Lower bounds from spin-reflection positivity for an acyclic C₁₂H₁₄ non-Kekulé diradical in the Hubbard model

The molecule is C₁₂H₁₄, with the SMILES [CH2]C(=C)C=CC=CC([CH2])=CC=C. Its 12 carbons, numbered in that order, have one π orbital each, and the 11 bonds are 1–2–3, 4–5–6–7–8–9, 10–11–12, 2–4 and 8–10. The Hamiltonian is H = −t Σ hᵢⱼ + U Σ nᵢ↑nᵢ↓, where hᵢⱼ = Σσ (c†ᵢσ cⱼσ + h.c.) hops along a bond. Here t = 1 and U = 1, so energies are in units of t.

E(M) is the lowest energy of this finite lattice model with 12 π electrons and Sᶻ = M, that is, with total spin at least M. We certify these energies and the spin gap.

Bounds are rounded outwards (lower ones down, upper ones up), unless marked ≈. Differences and percentages come from the printed numbers, and errors marked < are rounded up.

Atoms 1, 3, 4, 6, 8 and 11 form one sublattice, against six in the other, and we start from half the difference, M = 0. Exchange particles and holes for the down spins, with a sign on one sublattice. A state becomes a 924×924 matrix W, indexed by the occupations a of six up electrons and b of six down holes. H acts as L(W) = TW + WT + D∘W, where T is the spinless hopping, ∘ multiplies entries, and D(a, b) = 6 − a·b. The cross term is minus a Gram matrix.

Replacing a Hermitian W by |W| can't raise that term and changes no other, so some lowest state has W₀ ⪰ 0 (Lieb). If W ≻ 0 and L(W) ⪰ eW, then E(0) tr(W₀W) = tr(W₀L(W)) ≥ e tr(W₀W). This matrix form of Barta's bound needs only 924×924 factorizations for 853,776 amplitudes. The Hückel levels are ±2.044, ±1.868, ±1.414, ±1.074, ±0.422 and 0 (twice). W = 1 has L(W) = 2T, so the lowest six give e ≈ 2×(−6.822) = −13.644. The best determinant found gives −10.89719 and a converged Lanczos vector −11.10494. Errors below are measured from the latter, as shares of the correlation energy between the two, 0.20775.

The matrix exp(−βT) is a projected spin-density-wave state, and multiplying its entries by exp(−gD), a Gutzwiller factor, keeps it positive. With tr W² = 1 and δ = 10⁻⁷ added to the diagonal, the largest e and the Rayleigh quotient bracket E(0) (a dash is below −100):

β | g = 0 | g = 0.05 | g = 0.1 | g = 0.2 | g = 0.3
0.3 | [−12.3, −6.0] | [−12.4, −5.8] | [−12.4, −5.6] | [−12.5, −5.2] | [−12.6, −4.7]
0.5 | [−11.80, −8.4] | [−11.85, −8.2] | [−11.90, −8.0] | [−12.00, −7.5] | [−12.09, −7.1]
0.7 | [−11.54, −9.6] | [−11.57, −9.5] | [−11.62, −9.3] | [−11.71, −9.0] | [−11.82, −8.6]
1.5 | [–, −10.81] | [−34, −10.85] | [−16.6, −10.86] | [−11.29, −10.81] | [−11.38, −10.66]
3 | [–, −10.89] | [−51, −10.97] | [−26, −11.027] | [−18.1, −11.063] | [−16.8, −11.00]
10 | [–, −10.85] | [–, −10.94] | [−91, −11.008] | [−60, −11.060] | [−46, −11.016]

The best lower bound here, at β = 1.5 and g = 0.2, errs by 89%, and the best upper bound, at β = 3 and g = 0.2, by 20%. The latter state's own lower bound is worse than that of W = 1. Lanczos vectors grown from W = 1 needn't be positive, so δ is tuned for their lower bounds.

steps | least eigenvalue of W | δ | E(0) ≥ | error | E(0) ≤ | error
4 | −0.03 | 0.1 | −12.34 | 594% | −8.690 | >1000%
8 | −0.01 | 0.03 | −11.34 | 113% | −10.859 | 118%
12 | −0.009 | 0.1 | −11.70 | 286% | −11.069 | 17%
16 | −0.001 | 0.03 | −11.72 | 296% | −11.1014 | 1.7%
24 | −10⁻⁴ | 0.001 | −11.160 | 27% | −11.10491 | 0.014%
32 | −10⁻⁶ | 3×10⁻⁵ | −11.1062 | 0.61% | −11.10494 | <0.005%

After 82 Lanczos steps, W's eigenvalues begin 0.683, 0.683, 0.105, 0.105 and 0.085, and 34 of the 924 are below 10⁻⁷. With δ = 10⁻⁷ it proves −11.10496 ≤ E(0) ≤ −11.10494, in 10 s. Other sectors go the same way.

M | size of W | free electrons | E(M) ≥ | E(M) ≤ | E(M) − E(M − 1)
0 | 924 | −13.644 | −11.1050 | −11.1049 | –
1 | 792 | −13.644 | −11.0993 | −11.0992 | [0.0056, 0.0058]
2 | 495 | −12.800 | −10.4723 | −10.4721 | [0.6269, 0.6272]
3 | 220 | −10.652 | −8.6758 | −8.6757 | [1.7963, 1.7966]
4 | 66 | −7.824 | −6.3771 | −6.3770 | [2.2986, 2.2988]
5 | 12 | −4.088 | −3.2929 | −3.2927 | [3.0841, 3.0844]
6 | 1 | 0.000 | 0.0000 | 0.0000 | [3.2927, 3.2929]

So the ground state is a singlet, and the lowest state of higher spin is 0.0056 to 0.0058 above it, against 0.000 for free electrons.